Five quantum particles joined as a wheel with four spokes: bounds from springs

Five distinguishable particles of mass 1, except that number 5 has mass 4, move in the three-dimensional continuum at zero total momentum. They are bonded along 12, 13, 14, 15, 23, 25, 34, 45, and H = Σpᵢ²/2mᵢ + Σ_bonds v(r), with ħ = 1. Bound the ground-state energy E for v = −1/√r and v = r⁴.

Bounds are rounded outwards (lower ones down, upper ones up), and the constants in their formulas in the safe direction. Percentages come from the printed numbers.

If the kinetic energy is at least Σap², with each p conjugate to its bond, then E is at least the sum of the lowest levels e(a) of ap² + v. The naive split divides each particle's 1/2m equally among its bonds. Any springs kr²/2 on the bonds give a split that wastes nothing: if their ground state has ⟨r²⟩ = (3/2)D on a bond, then a = kD²/2 and p = Σₗ⟨rₗ·r⟩pₗ/⟨r²⟩ (optimized Hall–Post). In the tables D, a and e are rounded down in turn, and sums count each bond of a row. For k = 1 the normal modes' z = ω² solve (z − 3)(z − 5)(4z² − 23z + 24) = 0, and are 1.37, 3, 4.38, 5, so Σω = ΣD ≈ 7.231.
bonds | naive a | D | a
12, 14 | 1/8 + 1/6 = 7/24 | 0.95949 | 0.46031
13 | 1/8 + 1/6 = 7/24 | 0.95693 | 0.45785
15 | 1/8 + 1/24 = 1/6 | 0.72710 | 0.26433
23, 34 | 1/6 + 1/6 = 1/3 | 1.02200 | 0.52224
25, 45 | 1/6 + 1/24 = 5/24 | 0.79217 | 0.31376

For v = −1/√r, scaling gives e(a) ≥ −0.438042/a^(1/3). The best springs obey k ∝ 1/D^(5/4), solved by iteration (0.03 s) and rounded.
bond | naive e | e at k = 1 | tuned k | D | a | e
12 (×2) | −0.6606 | −0.5674 | 0.62 | 1.1707 | 0.4248 | −0.5828
13 | −0.6606 | −0.5684 | 0.58 | 1.2421 | 0.4474 | −0.5728
15 | −0.7960 | −0.6826 | 1 | 0.8006 | 0.3204 | −0.6402
23 (×2) | −0.6318 | −0.5440 | 0.52 | 1.3443 | 0.4698 | −0.5635
25 (×2) | −0.7390 | −0.6447 | 0.86 | 0.9056 | 0.3526 | −0.6201
Summing over bonds gives E ≥ −5.5194 (naive), −4.7632 (k = 1) and −4.7458 (tuned k). Parabolas α + 0.0857 kr²/2 that touch v lie above it, so envelope theory gives Σα + (3/2)Σω ≤ −6.5090 + 8.8930 × √0.0857, and E ≤ −3.9056. A Gaussian with variances sD has ⟨H⟩ ≤ 2.2233/s − 6.7381/s^(1/4), so E ≤ −4.6070 at s = 1.45. Write it as exp(−ρ²/4s). Any function of this hyperradius ρ sees at most −0.74110∇² − 12.204/√ρ in 12 dimensions, the operator that reproduces those terms, so E ≤ −4.6441. A sum of 50 Gaussians reaches −4.6828 (7.3 s).
Thus −4.7458 ≤ E ≤ −4.6828. Relative to the best upper bound, the three splits fall short by 18%, 1.7% and 1.3%, and the envelope misses by 17%. Tuning the springs closes 22% of the gap left at k = 1.

For v = r⁴, scaling gives e(a) ≥ 3.79967 a^(2/3). The best springs obey k ∝ D, solved by iteration (0.04 s) and rounded.
bond | naive e | e at k = 1 | tuned k | D | a | e
12 (×2) | 1.671 | 2.2652 | 0.96 | 0.99783 | 0.47791 | 2.3226
13 | 1.671 | 2.2571 | 0.94 | 0.98331 | 0.45444 | 2.2459
15 | 1.150 | 1.5649 | 0.76 | 0.79473 | 0.24000 | 1.4674
23 (×2) | 1.826 | 2.4641 | 1 | 1.04059 | 0.54141 | 2.5240
25 (×2) | 1.335 | 1.7544 | 0.82 | 0.85299 | 0.29831 | 1.6963
Summing over bonds gives E ≥ 12.485 (naive), 16.7894 (k = 1) and 16.7991 (tuned k). Parabolas α + 3.39 kr²/2 that touch v lie below it, so envelope theory gives Σα + (3/2)Σω ≥ −4.776 + 10.386 × √3.39, and E ≥ 14.346. A Gaussian with variances sD has ⟨H⟩ ≤ 2.5966/s + 108.17 s², so E ≤ 17.012 at s = 0.229. Functions of its hyperradius see at most −0.86554∇² + 0.64387 ρ⁴ in 12 dimensions, so E ≤ 16.933. A sum of 50 Gaussians reaches 16.876 (1.7 s).
Thus 16.7991 ≤ E ≤ 16.876. Relative to the best upper bound, the three splits fall short by 26%, 0.51% and 0.46%, and the envelope misses by 15%. Tuning the springs closes 11% of the gap left at k = 1.